The low levels of Li₄H₃¹⁴⁺ as a piece of the face-centred cubic lattice

Nuclei 1–7, of charges 1, 3, 3, 1, 3, 3, 1, are fixed at (0,1,1), (1,1,0), (1,1,2), (2,1,1), (3,0,1), (3,2,1) and (4,1,1), in units of 0.8/√2. An electron in ℝ³, at distances r₁, …, r₇ from them, has H = −½Δ − 1/r₁ − 3/r₂ − 3/r₃ − 1/r₄ − 3/r₅ − 3/r₆ − 1/r₇ in atomic units. Which levels lie below −8.82, and in what order?

Bounds are rounded outwards (lower ones down, upper ones up). Gaps come from the printed bounds.

The point group D₂d makes the sites within {1,7} and {2,3,5,6} equivalent. Its 5 symmetry sectors are named here by a function that belongs to each, about the centroid, (s) being the invariant one; (y,z) is 2-fold. The second level of (s) is called 2(s). One s orbital on each of the 7 sites spans 3×(s), 2×(x) and (y,z), and the 21 p orbitals span 3×(s), 4×(x), 6×(y,z), (yz) and (xyz).

The table gives the distances Rᵢⱼ and, from their unrounded values, the potential of the other charges Zⱼ and ⟨H⟩ (rounded up) in each nucleus's own 1s orbital.
site | to 1 | to 2 | to 3 | to 4 | to 5 | to 6 | to 7 | Σ Zⱼ/Rᵢⱼ | 1s energy
1 | 0 | 0.8 | 0.8 | 1.13 | 1.79 | 1.79 | 2.26 | 12.2 | −9.48
2 | 0.8 | 0 | 1.13 | 0.8 | 1.39 | 1.39 | 1.79 | 10.0 | −14.4
4 | 1.13 | 0.8 | 0.8 | 0 | 0.8 | 0.8 | 1.13 | 16.8 | −11.4

By Birman–Schwinger, the levels below −(4.2)²/2 are as many as the eigenvalues above 4.2 of Σ ZᵢPᵢₙ/n, where Zᵢ is site i's charge and Pᵢₙ projects on its shell n of Sturmians (hydrogen orbitals with exponent 4.2) in the inner product of −½Δ + 8.82. Past shell N, replacing 1/n by 0 can only lower that count, and by 1/(N+1) only raise it. The larger count is finite once 15/(N+1) < 4.2, from N = 3 on. Interval arithmetic gives these numbers of levels in each sector, and of states in all:
N | (s) | (x) | (y,z) | others | states | time
2 | ≥1 | ≥0 | ≥0 | ≥0 | ≥1 | 6 ms
3 | 1–6 | 1–5 | 0–5 | 0–2 | 2–23 | 20 ms
4 | 1–4 | 1–3 | 1–2 | 0–1 | 4–12 | 20 ms
6 | 2–3 | 1–2 | 2 | 0 | 7–9 | 50 ms
8 | 3 | 2 | 2 | 0 | 9 | 0.1 s
So exactly 9 states, not counting spin, lie below −8.82.

Moving the exponent from 4.2 until a count changes encloses each level E.
level | N=4 (90 ms) | N=8 (0.3 s) | N=11 (1.4 s) | functions | last gap/(−E)
1(s) | [−17.3, −15.1] | [−16.61, −16.44] | [−16.567, −16.498] | 529 | 0.4%
2(s) | [−12.2, −7.6] | [−10.90, −10.72] | [−10.852, −10.790] | 529 | 0.6%
3(s) | [−10.8, −6.6] | [−9.19, −9.04] | [−9.153, −9.115] | 529 | 0.4%
1(x) | [−16.2, −11.7] | [−14.90, −14.56] | [−14.82, −14.69] | 526 | 0.9%
2(x) | [−10.9, −6.3] | [−9.40, −9.09] | [−9.324, −9.226] | 526 | 1%
1(y,z) | [−15.6, −10.8] | [−13.82, −13.37] | [−13.71, −13.53] | 881 | 1%
2(y,z) | [−10.6, −6.9] | [−9.94, −9.78] | [−9.899, −9.848] | 881 | 0.5%
Of 16 pairs of levels in different sectors, these columns order 4, 15 and 16. N = 11 proves 1(s) < 1(x) < 1(y,z) < 2(s) < 2(y,z) < 2(x) < 3(s).

The first excitation, to 1(x), costs between 1.67 and 1.88.

With all lengths times 2, N = 11 gives 1(s) in [−9.99, −9.52], 1(x) in [−9.89, −9.32], 1(y,z) in [−9.80, −9.15], 2(s) in [−8.03, −7.75], 2(y,z) in [−6.594, −6.527], 2(x) in [−6.86, −6.64] and 3(s) in [−6.60, −6.48]. So on the way 2(y,z) crosses 2(x).